Weighted clusters for the SU(5) Heisenberg model on the hyperkagome lattice

SU(5) spins, each with five colours, sit on the infinite hyperkagome lattice (corner-sharing triangles in three dimensions). Its 3D cell has six sites (A1 to A6), and A4(0,1,0) is A4 shifted by (0,1,0) cells. Each cell's twelve bonds are equivalent, with J = 1: A1–A2, A1–A3, A1–A4, A1–A5, A2–A4(0,1,0), A2–A5, A2–A6(1,1,0), A3–A4, A3–A5(0,0,1), A3–A6, A4–A6(1,0,0), A5–A6(0,0,−1).
H = Σ J Pᵢⱼ counts each bond once. Pᵢⱼ swaps two sites' colours. Bound the ground-state energy per site, e.

Bounds are rounded outwards (lower ones down, upper ones up), and a tiny safety margin can shift even round values. Gaps and percentages come from the printed numbers.

Let p be the mean of ⟨P⟩ over the bonds. Then e = 2p. The contents of Young diagrams with at most five rows show p ≥ −1 on a bond. Multiplying by 2 gives e ≥ −2.0000.

Any state bounds e from above. These repeat a unit along the given cell vectors, perhaps with commuting or disjoint gates on top, so that interval arithmetic can evaluate them on the infinite lattice.
optimized unit | repeated by | e ≤
six unentangled spins | (1,0,0) (0,1,0) (0,0,1) | 10⁻⁶
three 5-site and one 3-site cluster | (1,1,2) (1,0,0) (0,1,−1) | −1.0017
three 5-site and one 3-site cluster joined by five 2-site gates | (1,1,2) (1,0,0) (0,1,−1) | −1.0115

For Anderson's cluster bound, spread one cell's total coupling, 12 for p, over the matching terms in a cluster, to make an operator W. Averaged over its symmetry copies, ⟨W⟩ = 6e in the ground state, so e ≥ λ/6 for its lowest eigenvalue λ. The weights can be tuned, and other terms added with weights that cancel over equivalent places, since neither changes that average. These are four of 24 clusters tried with tuned weights, each the best trade-off of bound and simplicity in its size range, except III, picked as a weaker contrast:
I, a triangle: A1, A2, A5
II, a triangle with four of its six neighbours: A1, A2, A5, A3, A3(0,0,−1), A4, A6(0,0,−1)
III, a bond with three of its five neighbours and two further sites: A1, A2, A5, A4, A4(0,1,0), A1(0,1,0), A2(0,−1,0)
IV, a triangle with its six neighbours: A1, A2, A5, A3, A4, A3(0,0,−1), A4(0,1,0), A6(0,0,−1), A6(1,1,0)

The table has certified lower bounds on e, with the number of free weights in brackets. The gap is from a row's best bound to the best trial state's energy, relative to 1.4115, that state's depth below the infinite-temperature energy 0.4.
cluster | sites | bonds | equal weights | tuned weights | added pair terms | added three-site terms | gap | seconds
I | 3 | 3 | −2.0001 | none free | none free | not run | 70% | <0.1
II | 7 | 9 | −1.7445 | −1.5744 (4) | −1.5614 (6) | −1.5601 (12) | 39% | 0.7
III | 7 | 7 | −1.8117 | −1.7552 (3) | −1.7550 (5) | −1.7548 (9) | 53% | 0.6
IV | 9 | 12 | −1.6144 | −1.4393 (2) | none free | not run | 30% | 1
On IV, tuned weights close 29% of the gap from −1.6144 and added pair terms none.

Number the sites of IV from 1 to 9. Each row's terms share its weight evenly.
for | terms | equal weight | mean in a ground state of that W | tuned weight
p | 1–2, 1–3, 2–3 | 3 | −0.554 | 4.91
p | 1–4, 1–5, 2–7, 2–9, 3–6, 3–8 | 6 | −0.837 | 7.66
p | 4–5, 6–8, 7–9 | 3 | −1.000 | −0.57
Equal weights let p be −1.000 on 4–5 but −0.554 on the equivalent 1–2. Tuning gives these two terms the weights −0.19 and 1.6, and both means become −0.720 in a mixture of the tuned W's lowest states. For the Young diagrams [3,3,1,1,1], [5,1,1,1,1], [4,2,1,1,1], [3,2,2,1,1], [2,2,2,2,1], W's lowest levels are −8.6369, −8.6300, −8.6275, −8.4342, −8.3553, and no other sector goes below the least of them. With these rounded weights, interval Cholesky factorization proves W ≥ −8.6369, so e ≥ −1.4395. The table's −1.4393 comes from a separate certificate, with the weights tuned to seven decimals.

The best lower bound is the table's entry for IV with tuned weights, whose certificate isn't printed. So −1.4393 ≤ e ≤ −1.0115, which is 1.0115 to 1.4393 below the unentangled state's 0.